Raising a lower bound with many small moment matrices: H₄⁻ as a regular tetrahedron with edges of 0.95 Å

H₄⁻, as a regular tetrahedron with edges of 0.95 Å. We keep all 5 electrons, in 4 localized ROHF/6-31G orbitals of the doublet. Filled in the mean field: 1 = σ(H1–H3), 2 = σ(H2–H4). Half filled: 3 = s(H1) − s(H2) − s(H3) + s(H4). Empty: 4 = s(H1) + s(H2) − s(H3) − s(H4).

Let a_p and b_p remove an up and a down electron from orbital p, and E_pq = a_p†a_q + b_p†b_q. Then H = Σ h_pq E_pq + ½ Σ (pq|rs) (E_pq E_rs − δ_qr E_ps) is defined by these rounded integrals, with h_pq = h_qp and (pq|rs) = (qp|rs) = (rs|pq). Any others are set to zero. That can drop small repulsion integrals, apart from their mean field, which we add to h. With that and the rounding, this H is only a model of the active space. Energies are in millihartree.
h11 = −1919, h22 = −1919, h33 = −1430, h44 = −1567, h12 = −491
(11|11) = 550, (11|22) = 395, (11|33) = 404, (11|44) = 485, (22|22) = 550, (22|33) = 404, (22|44) = 485, (33|33) = 391, (33|44) = 419, (44|44) = 528
(12|12) = 29, (13|13) = 61, (14|14) = 87, (23|23) = 61, (24|24) = 87, (34|34) = 55
(11|12) = 56, (11|34) = 54, (22|12) = 56, (22|34) = −54, (33|12) = 40, (44|12) = 67
(13|14) = 54, (13|23) = 17, (14|24) = 32, (23|24) = −54

E₀ is the lowest energy of this finite-basis H for 5 electrons with total spin 1/2. ⟨H⟩ is linear in the moments γ_pq = ⟨E_pq⟩ and Γ(pq|rs) = ⟨E_pq E_rs⟩ − δ_qr γ_ps, the spin-free one- and two-electron reduced density matrices (RDMs). As H is real, we can take the state to be real, with γ_pq = γ_qp and Γ(pq|rs) = Γ(rs|pq) = Γ(qp|sr). Minimizing ⟨H⟩ over all values of the moments that meet a chosen set of necessary conditions is a semidefinite program, and gives a lower bound (the variational 2-RDM method, or bootstrap).

Our operators are the excitations E_pq, the triplet excitations M_pq = √6 b_p†a_q, the singlet pairs S_pq = b_q a_p + b_p a_q, the triplet pairs T_pq = √6 a_q a_p, the hole pairs S† and T†, and c_p = √2 a_p and c†. The square roots only clear fractions. Averaging a state over all directions of its spin leaves γ and Γ unchanged, so we always do so, for trial states too. Then γ and Γ determine the averages of our operators' products. Normal ordering gives
⟨E_pq†E_rs⟩ = δ_pr γ_qs + Γ(qp|rs)
⟨M_pq†M_rs⟩ = 3δ_pr γ_qs − Γ(qp|rs) − 2Γ(qs|rp)
⟨S_pq†S_rs⟩ = Γ(pr|qs) + Γ(ps|qr)
⟨T_pq†T_rs⟩ = Γ(pr|qs) − Γ(ps|qr)
For holes, add 2δ_pq w_rs + 2δ_rs w_pq − δ_ps w_rq − δ_rq w_ps to each Γ(pq|rs), where w = δ − γ.

The N-representability conditions that we impose are:
- Sum rules, two for the number of electrons and one for the total spin: R = Σ γ_pp − 5, R_pq = Σ_r Γ(pq|rr) − 4γ_pq and V = Σ Γ(pq|qp) + 4 are zero.
- Box bounds: 0 ≤ γ_pp ≤ 2, 0 ≤ Γ(pp|qq) ≤ 4, and any other γ is within ±1 and Γ within ±2.
- ⟨A†A⟩ ≥ 0 for each single operator A above.
- The square O†O has ⟨O†O⟩ ≥ 0 for every real combination O of the operators in a chosen basis, so that their moment matrix ⟨A†B⟩ is positive semidefinite. It has a block for each type of operator, and the constant 1 counts as type E. Complete blocks give the P (S, T), Q (S†, T†) and G (E, M) conditions.

This H is small enough to diagonalize, so we do that first. To make a trial state, we take the main kets of the exact lowest state, and optimize and round their amplitudes. This trial state, which we don't normalize, gives an upper bound. In its kets, pq creates the singlet pair a_p†b_q† + a_q†b_p†, pp creates a_p†b_p†, and a lone p creates a_p†.
ψ = 50|11 22 3⟩ − 6|11 44 3⟩ − 6|22 44 3⟩ − 4|11 33 4⟩ + 4|22 33 4⟩ − 2|12 44 3⟩
Its energy is U ≈ −5015.032, and its correlation energy, counted from its first ket, is 25. The orbitals hold 1.96, 1.96, 1.01 and 0.07 electrons. By the gap we mean U minus the lower bound, and by a gain or loss a rise or fall of the lower bound. We also solve with complete blocks beforehand, and use that bound and E₀ to judge our progress and decide when to stop.

We start with these operators in the basis:
Complete blocks: S, T
The bound is then −5841.

Small matrices are cheaper than large ones, so instead of enlarging that basis we now choose small sets of operators of one type, and require each set's own moment matrix to be positive semidefinite. Sets may overlap. A step can start a new set, extend one, or merge two, and its cost is the number of new entries below the diagonal. At each step we look for moves that would rule out the current minimizer, and shortlist them by cheap estimates that use ψ. We try each candidate by solving again, and keep the one that gains most for its cost. Those that we show or work through are picked afterwards: the best of each sort of move, and a random sample of the others. Choices are made before rounding, and ties or very near ties are broken arbitrarily. Gains, losses and computed bounds follow from the rounded gaps, so a very small gain or loss shows as zero. Moments, matrix entries, weights and other diagnostics are each rounded from unrounded values, so they can disagree in the last digits, or show as zero when small. Numbers are computed in floating point unless they are called proved. Proved bounds are rounded outwards, and the windows between them come from the printed numbers, as do percentages. By the minimizer we mean the optimal moments, taken near their analytic centre if they aren't unique.

Step 1, showing only what we keep:
step | gap | choice | cost | gain
1 | 826 | start {c1†, c2†} | 1 | 455

The dual solution is a certificate: it writes ⟨H⟩ as the bound plus nonnegative terms, such as weighted squares. A term's slack is its value in ψ, so the slacks add up to the gap and show where the bound, or ψ, falls short. In a tight certificate, an operator's square can therefore have a large weight only if the operator nearly annihilates ψ. A certificate's split into squares isn't unique, so squares that we quote in different places can come from different splits.

Step 2. The gap is 371. We try 18 candidates, and show 4.
Slack in each block or other part of the certificate, leaving out any that rounds to zero: box bounds 15, single operators 4, S 311, T 24, c† 17.
Terms with most slack, taking at most one from each block: the square of S44 + 0.91 S11 + 0.91 S22 + 0.72 S33 + … with weight 24 has 135.
candidate | a violated O | ⟨O†O⟩ | in ψ | cost | gain
start {E12, E33} | E12 − 0.5 E33 | −1.2 | 0.29 | 1 | 16
start {E13, E23} | E13 + E23 | −1.7 | 0.04 | 1 | 20
start {S11†, S12†, S33†} | S33† + 0.8 S11† + 0.7 S12† | −5.1 | 0.03 | 3 | 10
start {S11†, S33†} | S11† + S33† | −3.3 | 0.08 | 1 | 6
We start {E13, E23}.

Step 3. The gap is 351. We try 19 candidates, and show 6.
The minimizer has Γ(13|13) = −0.77 (0.00 in ψ; coefficient 61 in ⟨H⟩, counting every term with this moment), Γ(13|23) = −0.77 (0.00 in ψ; coefficient 34 in ⟨H⟩), Γ(13|32) = −0.54 (−0.01 in ψ; coefficient 34 in ⟨H⟩), γ11 = 1.41, γ33 = 1.57, Γ(13|31) = −1.02 and Γ(23|32) = −1.02. For O = E31 + 0.8 E13 + 0.8 E23,
⟨O†O⟩ = [γ11 + Γ(13|31)] + 0.64[γ33 + Γ(13|31)] + 0.64[γ33 + Γ(23|32)] + 1.6Γ(13|13) + 1.6Γ(13|23) + 1.28Γ(13|32) = 0.39 + 0.35 + 0.35 − 1.23 − 1.23 − 0.69 = −2.06, against 1.0 in ψ.
candidate | a violated O | ⟨O†O⟩ | in ψ | cost | gain
add E31 to {E13, E23} | E31 + 0.8 E13 + 0.8 E23 | −2.1 | 1.0 | 2 | 12
start {E12, E33} | E12 − 0.4 E33 | −0.78 | 0.20 | 1 | 12
start {M13, M23, M32} | M13 + M23 − M32 | −10 | 3.0 | 3 | 18
start {S12†, S33†} | S33† + 0.9 S12† | −2.6 | <0.01 | 1 | 14
start {S14†, S24†} | S14† + S24† | −1.2 | 0.01 | 1 | 36
start {S33†, S44†} | S33† − 0.5 S44† | −0.92 | 1.0 | 1 | 4
We start {S14†, S24†}.

Step 4. The gap is 315. We try 19 candidates, and show 6.
candidate | a violated O | ⟨O†O⟩ | in ψ | cost | gain
add E31 to {E13, E23} | E31 + 0.8 E13 + 0.8 E23 | −2.4 | 1.0 | 2 | 22
start {E23, E31} | E31 + 0.9 E23 | −0.69 | 1.0 | 1 | 11
start {M13, M23, M32} | M32 − 0.9 M23 − 0.8 M13 | −7.6 | 3.0 | 3 | 15
start {M13, M32} | M32 − 0.9 M13 | −1.9 | 3.0 | 1 | 11
start {S12†, S22†, S33†} | S33† + 0.8 S22† + 0.6 S12† | −4.7 | 0.04 | 3 | 31
start {S12†, S33†} | S12† + S33† | −3.1 | 0.01 | 1 | 30
We start {S12†, S33†}.

Step 5. The gap is 285.0. We try 18 candidates, and show 6.
The minimizer has γ22 = 1.55 (1.96 in ψ), γ12 = 0.45 (0.02 in ψ; coefficient −982 in ⟨H⟩) and Γ(12|21) = −1.55. For O = E12 − 0.4,
⟨O†O⟩ = [γ22 + Γ(12|21)] + 0.16 − 0.8γ12 = 0.00 + 0.16 − 0.36 = −0.20, against 0.19 in ψ.
candidate | a violated O | ⟨O†O⟩ | in ψ | cost | gain
add S13† to {S14†, S24†} | S13† + 0.8 S14† | −0.77 | 0.005 | 2 | 6.3
start {1, E12} | E12 − 0.4 | −0.20 | 0.19 | 1 | 2.9
start {1, E21} | E21 − 0.4 | −0.20 | 0.19 | 1 | 2.9
start {S11†, S22†, S33†} | S33† + 0.8 S11† + 0.8 S22† | −3.6 | 0.14 | 3 | 30.5
start {S11†, S34†} | S11† + 0.7 S34† | −0.73 | 0.33 | 1 | 1.8
start {T14†, T24†} | T14† + T24† | −0.87 | 0.037 | 1 | 0.5
We start {S11†, S22†, S33†}.

Step 6. The gap is 254.5. We try 21 candidates, and show 6.
Terms with most slack: the square of S34 + 0.44 S11 − 0.44 S22 with weight 61 has 79.
candidate | a violated O | ⟨O†O⟩ | in ψ | cost | gain
add S13† to {S14†, S24†} | S13† + 0.9 S14† | −0.87 | 0.004 | 2 | 9.9
add S44† to {S12†, S33†} | S12† + 0.4 S44† | −0.58 | 0.74 | 2 | 17.7
add S34† to {S11†, S22†, S33†} | S11† + 0.6 S34† | −0.82 | 0.24 | 3 | 50.2
start {M14, M24, M41} | M14 + M24 − 0.8 M41 | −3.2 | 3.1 | 3 | 17.5
start {S12†, S44†} | S12† + 0.4 S44† | −0.58 | 0.74 | 1 | 12.0
start {S23†, S24†} | S23† − 0.9 S24† | −0.87 | 0.004 | 1 | 5.2
We add S34† to {S11†, S22†, S33†}.

Step 7. The gap is 204.3. We try 20 candidates, and show 6.
Slack by part: single operators 5, E 1, S 156, S† 28, c† 14.
The minimizer has Γ(13|41) = −0.46 (0.01 in ψ; coefficient 108 in ⟨H⟩) and Γ(11|34) = −0.46 (−0.02 in ψ; coefficient 108 in ⟨H⟩). For A = S13† and B = S14†,
⟨A†A⟩ = 2 − γ11 − γ33 + Γ(11|33) + Γ(13|31) = 0.38
⟨A†B⟩ = −γ34 + Γ(11|34) + Γ(13|41) = −0.92, ⟨B†B⟩ = 2 − γ11 − γ44 + Γ(11|44) + Γ(14|41) = 0.50
So O = A + 0.9B has ⟨O†O⟩ = −0.87, against 0.004 in ψ.
candidate | a violated O | ⟨O†O⟩ | in ψ | cost | gain
add S13† to {S14†, S24†} | S13† + 0.9 S14† | −0.87 | 0.004 | 2 | 11.2
add S44† to {S11†, S22†, S33†, S34†} | S11† + S22† + 0.7 S44† | −2.1 | 0.81 | 4 | 47.0
start {E11, E12} | E12 − 0.4 E11 | −0.30 | 0.65 | 1 | 1.3
start {M23, M24} | M23 + M24 | −1.2 | 0.14 | 1 | 0.1
start {S11†, S44†} | S11† + 0.4 S44† | −0.55 | 0.32 | 1 | 3.2
start {S12†, S44†} | S12† + 0.4 S44† | −0.55 | 0.74 | 1 | 8.6
We add S44† to {S11†, S22†, S33†, S34†}.

Step 8. The gap is 157.3. We try 18 candidates, and show 7.
The minimizer has γ33 = 1.60 (1.01 in ψ) and Γ(13|41) = −0.37 (0.01 in ψ; coefficient 108 in ⟨H⟩). For A = S13† and B = S14†,
⟨A†A⟩ = 2 − γ11 − γ33 + Γ(11|33) + Γ(13|31) = 0
⟨A†B⟩ = −γ34 + Γ(11|34) + Γ(13|41) = −0.74, ⟨B†B⟩ = 2 − γ11 − γ44 + Γ(11|44) + Γ(14|41) = 0.63
So O = A + 0.7B has ⟨O†O⟩ = −0.73, against 0.005 in ψ.
candidate | a violated O | ⟨O†O⟩ | in ψ | cost | gain
merge {S12†, S33†} and {S11†, S22†, S33†, S34†, S44†} | (no short one found with round coefficients and a sizeable violation) | – | – | 4 | 12.9
add S13† to {S14†, S24†} | S13† + 0.7 S14† | −0.73 | 0.005 | 2 | 12.3
add S12† to {S11†, S22†, S33†, S34†, S44†} | S12† + 0.8 S11† + 0.4 S44† | −0.70 | 0.47 | 5 | 12.9
start {M11, M22, M34} | M34 − 0.6 M11 + 0.6 M22 | −1.1 | 0.11 | 3 | 0.8
start {M13, M14} | M14 − 0.6 M13 | −0.63 | 0.11 | 1 | 0.4
start {S12†, S44†} | S12† + 0.2 S44† | −0.17 | 0.22 | 1 | 4.6
start {S13†, S14†} | S13† + 0.7 S14† | −0.73 | 0.005 | 1 | 12.2
We start {S13†, S14†}.

Step 9. The gap is 145.1. We try 20 candidates, and show 6.
Slack by part: single operators 1, E 1, S 94, S† 36, T 1, c† 12.
Terms with most slack: the square of S24 − 0.93 S23 + 0.38 S13 + 0.24 S14 with weight 49 has 51; the square of S34† − 0.99 S22† − 0.38 S44† − 0.35 S33† + … with weight 29 has 27; the square of c2† + 0.93 c1† with weight 258 has 12.
The minimizer has γ12 = 0.51 (0.02 in ψ; coefficient −982 in ⟨H⟩) and γ44 = 0.46 (0.07 in ψ). For A = T14† and B = T24†,
⟨A†A⟩ = 6 − 3γ11 − 3γ44 + Γ(11|44) − Γ(14|41) = 0.53
⟨A†B⟩ = −3γ12 + Γ(12|44) − Γ(14|42) = −1.13, ⟨B†B⟩ = 6 − 3γ22 − 3γ44 + Γ(22|44) − Γ(24|42) = 0.57
So O = A + B has ⟨O†O⟩ = −1.2, against 0.04 in ψ.
candidate | a violated O | ⟨O†O⟩ | in ψ | cost | gain
merge {S12†, S33†} and {S11†, S22†, S33†, S34†, S44†} | S12† + 0.9 S22† + 0.2 S44† − 0.1 S11† − 0.01 S34† | −2.2 | 0.10 | 4 | 18.6
add S23† to {S14†, S24†} | S23† − 0.8 S24† | −1.3 | <0.01 | 2 | 49.9
start {E12, E21, E33} | E21 + 0.9 E12 − 0.7 E33 | −1.5 | 0.57 | 3 | 6.4
start {E12, E34} | E34 + 0.8 E12 | −0.68 | 0.070 | 1 | 2.2
start {S23†, S24†} | S23† − 0.8 S24† | −1.3 | <0.01 | 1 | 48.9
start {T14†, T24†} | T14† + T24† | −1.2 | 0.04 | 1 | 3.4
We start {S23†, S24†}.

Step 10. The gap is 96.2. We try 20 candidates, and show 6.
Slack by part: single operators 9, E 1, S 44, S† 28, T 1, c† 13.
Terms with most slack: the square of S44 + 0.44 S12 + 0.29 S11 + 0.29 S22 + … with weight 36 has 28; the square of S34† + 0.64 S11† − 0.64 S22† with weight 38 has 23.
candidate | a violated O | ⟨O†O⟩ | in ψ | cost | gain
merge {S12†, S33†} and {S11†, S22†, S33†, S34†, S44†} | (no short one found with round coefficients and a sizeable violation) | – | – | 4 | 32.9
add S12† to {S11†, S22†, S33†, S34†, S44†} | S11† + S12† | −2.6 | 0.05 | 5 | 32.9
start {E21, E33} | E21 − 0.5 E33 | −0.86 | 0.29 | 1 | 10.2
start {M13, M23} | M13 + M23 | −4.6 | 0.11 | 1 | 16.5
start {M21, M22} | M21 − M22 | −1.3 | 0.07 | 1 | 0.5
start {T13†, T23†} | T13† − T23† | −2.3 | 0.15 | 1 | 12.0
We start {M13, M23}.

Step 11. The gap is 79.7. We try 20 candidates, and show 8.
candidate | a violated O | ⟨O†O⟩ | in ψ | cost | gain
merge {S14†, S24†} and {S23†, S24†} | S23† − 0.9 S14† − 0.9 S24† | −0.77 | 0.003 | 1 | 3.7
merge {S13†, S14†} and {S23†, S24†} | S23† − 0.9 S14† − 0.9 S24† | −0.77 | 0.003 | 4 | 17.1
add S13† to {S14†, S24†} | S13† + 0.9 S14† + 0.9 S24† | −0.77 | 0.003 | 2 | 3.7
add S44† to {S12†, S33†} | S12† + 0.2 S44† | −0.16 | 0.22 | 2 | 7.2
add S12† to {S11†, S22†, S33†, S34†, S44†} | S12† + 0.8 S11† + 0.4 S44† | −0.73 | 0.47 | 5 | 16.4
add S14† to {S23†, S24†} | S23† − 0.9 S14† − 0.9 S24† | −0.77 | 0.003 | 2 | 3.7
start {S11†, S12†, S44†} | S12† + 0.8 S11† + 0.4 S44† | −0.73 | 0.47 | 3 | 4.6
start {S12†, S44†} | S12† + 0.2 S44† | −0.16 | 0.22 | 1 | 4.5
We start {S12†, S44†}.

Step 12. The gap is 75.2. We try 20 candidates, and show 8.
The minimizer has γ12 = 0.5 (0.02 in ψ; coefficient −982 in ⟨H⟩) and Γ(11|11) = 1.07 (1.95 in ψ). For A = S11†, B = S12† and C = S44†,
⟨A†A⟩ = 4 − 4γ11 + 2Γ(11|11) = 0.14
⟨A†B⟩ = −2γ12 + 2Γ(11|12) = −0.25, ⟨B†B⟩ = 2 − γ11 − γ22 + Γ(11|22) + Γ(12|21) = 0.10
⟨A†C⟩ = 2Γ(14|14) = −0.65, ⟨B†C⟩ = 2Γ(14|24) = −0.55, ⟨C†C⟩ = 4 − 4γ44 + 2Γ(44|44) = 3.13
So O = A + B + 0.3C has ⟨O†O⟩ = −0.70, against 0.21 in ψ.
candidate | a violated O | ⟨O†O⟩ | in ψ | cost | gain
merge {S11†, S22†, S33†, S34†, S44†} and {S12†, S44†} | S11† + S12† + 0.3 S44† | −0.70 | 0.21 | 4 | 11.9
merge {S13†, S14†} and {S23†, S24†} | S23† − 0.9 S14† − 0.9 S24† | −0.76 | 0.003 | 4 | 15.7
add M14 to {M13, M23} | M13 − M14 + M23 | −1.2 | 0.15 | 2 | 0.0
add S44† to {S12†, S33†} | S12† + 0.9 S33† + 0.3 S44† | −0.35 | 0.44 | 2 | 2.7
add S12† to {S11†, S22†, S33†, S34†, S44†} | S11† + S12† + 0.3 S44† | −0.70 | 0.21 | 5 | 11.9
start {E14, E24, E41} | E14 + E24 + 0.4 E41 | −0.46 | 0.22 | 3 | 4.8
start {E14, E24, E42} | E14 + E24 + 0.4 E42 | −0.46 | 0.22 | 3 | 4.8
start {M14, M24, M41} | M14 + M24 − 0.4 M41 | −1.0 | 0.66 | 3 | 9.7
We merge {S13†, S14†} and {S23†, S24†}.

Step 13. The gap is 59.5. We try 21 candidates, and show 6.
Terms with most slack: the square of S44 + 0.38 S12 + 0.22 S11 + 0.22 S22 + … with weight 30 has 15; the square of S34† + 0.92 S11† − 0.92 S22† with weight 28 has 13.
candidate | a violated O | ⟨O†O⟩ | in ψ | cost | gain
merge {S12†, S33†} and {S11†, S22†, S33†, S34†, S44†} | (no short one found with round coefficients and a sizeable violation) | – | – | 4 | 12.8
merge {S12†, S33†} and {S12†, S44†} | S12† + 0.4 S33† + 0.2 S44† | −0.11 | 0.22 | 1 | 2.6
add S44† to {S12†, S33†} | S12† + 0.4 S33† + 0.2 S44† | −0.11 | 0.22 | 2 | 2.6
add S12† to {S11†, S22†, S33†, S34†, S44†} | S12† + 0.8 S11† + 0.4 S44† | −0.80 | 0.47 | 5 | 12.8
start {M14, M24} | M14 + M24 | −0.13 | 0.11 | 1 | 0.3
start {M14, M24, M41} | M14 + 0.9 M24 − 0.4 M41 | −0.89 | 0.64 | 3 | 6.7
We merge {S12†, S33†} and {S11†, S22†, S33†, S34†, S44†}.

Step 14. The gap is 46.7. We try 18 candidates, and show 5.
Slack by part: single operators 1.7, M 1.3, S 4.1, S† 28.8, c† 10.8.
The minimizer has γ12 = 0.23 (0.02 in ψ; coefficient −982 in ⟨H⟩) and γ44 = 0.22 (0.07 in ψ). For A = T14† and B = T24†,
⟨A†A⟩ = 6 − 3γ11 − 3γ44 + Γ(11|44) − Γ(14|41) = 0.31
⟨A†B⟩ = −3γ12 + Γ(12|44) − Γ(14|42) = −0.75, ⟨B†B⟩ = 6 − 3γ22 − 3γ44 + Γ(22|44) − Γ(24|42) = 0.31
So O = A + B has ⟨O†O⟩ = −0.88, against 0.037 in ψ.
candidate | a violated O | ⟨O†O⟩ | in ψ | cost | gain
add M31 to {M13, M23} | M13 + M23 + 0.1 M31 | −0.010 | 0.14 | 2 | 0.1
add M42 to {M13, M23} | M13 + M23 + 0.1 M42 | −0.030 | 0.12 | 2 | 0.0
start {M11, M21} | M11 + 0.8 M21 | −0.67 | 0.042 | 1 | 16.4
start {M22, M44} | M44 + 0.1 M22 | −0.0038 | 0.037 | 1 | 0.0
start {T14†, T24†} | T14† + T24† | −0.88 | 0.037 | 1 | 4.2
We start {M11, M21}.

Step 15. The gap is 30.3. We try 18 candidates, and show 5.
Slack by part: M 6.9, S 8.0, S† 15.4.
Terms with most slack: the square of S22† + 0.96 S12† − 0.63 S34† + 0.29 S44† + … with weight 34 has 12; the square of M21 + 0.98 M11 with weight 75 has 6; the square of S44 − 0.88 S34 + 0.35 S22 + 0.24 S33 + … with weight 22 has 5.
The minimizer has Γ(12|22) = 0.28 (0.01 in ψ; coefficient 112 in ⟨H⟩), γ22 = 1.77 (1.96 in ψ), Γ(11|22) = 3.03, Γ(12|21) = −1.49 and Γ(22|22) = 1.74. For O = M22 + 0.7 M12,
⟨O†O⟩ = [3γ22 − 3Γ(22|22)] + 0.49[3γ22 − 2Γ(11|22) − Γ(12|21)] − 4.2Γ(12|22) = 0.09 + 0.36 − 1.18 = −0.73, against 0.029 in ψ.
candidate | a violated O | ⟨O†O⟩ | in ψ | cost | gain
add M12 to {M11, M21} | M11 + M21 − 0.1 M12 | −0.0095 | 0.078 | 2 | 0.3
add M22 to {M11, M21} | M21 + M22 + 0.9 M11 | −0.27 | 0.13 | 2 | 2.0
start {E24, E32, E42} | E24 − 0.3 E32 + 0.26 E42 | −0.0092 | 0.090 | 3 | 0.0
start {M12, M22} | M22 + 0.7 M12 | −0.73 | 0.029 | 1 | 8.4
start {M14, M24, M42} | M24 + 0.5 M14 − 0.3 M42 | −0.18 | 0.26 | 3 | 0.8
We start {M12, M22}.

Steps 16 and 17, showing only what we keep:
step | gap | choice | cost | gain
16 | 21.91 | start {T13†, T23†} | 1 | 2.33
17 | 19.58 | start {T14†, T24†} | 1 | 6.83

We stop here, because our limited search finds no candidate that gains much for its cost, though a wider one might. We end with 11 sets and 30 entries, for which the bound is −5027.78 and the gap is 12.75:
set | loss if removed
E13, E23 | 0.00
M13, M23 | 0.00
M11, M21 | 0.00
M12, M22 | 0.00
S14†, S24† | 0.00
S12†, S44† | 0.00
S13†, S14†, S23†, S24† | 108.1
S11†, S12†, S22†, S33†, S34†, S44† | 183.0
T13†, T23† | 9.16
T14†, T24† | 6.83
c1†, c2† | 0.00
Merging all the sets of each type would take 68 entries and leave a gap of 12.75.

Completing every block, which gives all of P, Q and G, would leave a gap of 9.18. Adding the T1 and T2 conditions as well, ⟨O†O + OO†⟩ ≥ 0 for every cubic O, would leave 2.550.

For a proof in whole numbers, we take the conditions that we chose, and leave out operators or split blocks wherever that loses little. We then search for whole numbers near their sum-of-squares certificate for 20⟨H⟩, by lattice reduction and simulated annealing, having found nothing good enough for 2⟨H⟩, 4⟨H⟩ or 10⟨H⟩. Each Gram matrix Z below is given by its lower triangle. It is positive semidefinite, since in Gaussian elimination no pivot is negative, and a zero pivot has only zeros beside it, and so Σ Z_AB ⟨A†B⟩ ≥ 0.

S44: 1188
S33: 195 33
S11: 165 27 23
S22: 165 27 23 23
S12: −57 −9 −8 −8 3
Pivots: 1188, 1.0, 0.08, 0, 0.1

S14: 312
S24: −276 280
S13: 11 −12 1
S23: 13 −11 0 1
Pivots: 312, 36, 0.47, 0.06

S24†: 2570
S14†: 2259 2545
S13†: 12 1069 2224
S23†: −1069 −13 1563 2222
Pivots: 2570, 559, 221, 87

S12†: 2817
S11†: 1561 2018
S22†: 1561 122 2016
S34†: 0 540 −540 308
S33†: 179 278 278 0 206
S44†: 377 270 270 0 80 69
Pivots: 2817, 1153, 672, 0.24, 38, 0.10

T13†: 1235
T23†: 1223 1233
Pivots: 1235, 22

T14†: 1347
T24†: 1343 1340
Pivots: 1347, 1.0

Single squares, with |O|² = O†O: 514|M44|² + 562|S34|² + 2470|T12†|²
Sum rules: −2350 R + 1303 R11 − 3972 R12 + 1307 R22 + 3317 R33 + 4193 R44 + 115 V
Subtract the averages of all these from 20⟨H⟩. For example, these coefficients of 20⟨H⟩ split as follows:
γ12: −19640 = −20132 (S†) − 15396 (T†) + 15888 (sum rules)
Γ(12|21): 580 = −2470 (single squares) + 3 (S) + 2817 (S†) + 230 (sum rules)
Γ(13|31): 1220 = 1 (S) + 2224 (S†) − 1235 (T†) + 230 (sum rules)
Γ(14|14): 1740 = 660 (S) + 1080 (S†)
Γ(23|32): 1220 = 1 (S) + 2222 (S†) − 1233 (T†) + 230 (sum rules)
Γ(24|24): 1740 = 660 (S) + 1080 (S†)
The remainder is −100568 − 4γ11 + 10Γ(22|44), which by the box bounds is at least −100576.
So E₀ ≥ −100576/20. The computed bound was −5027.78, so this shorter proof gives up 1.02.

With the trial state, we have proved −5028.80 ≤ E₀ ≤ −5015.03, a window of 13.77, or 55% of ψ's correlation energy. Our earlier diagonalization gave E₀ ≈ −5015.20, so the lower bound is off by 13.60 and the upper by 0.17.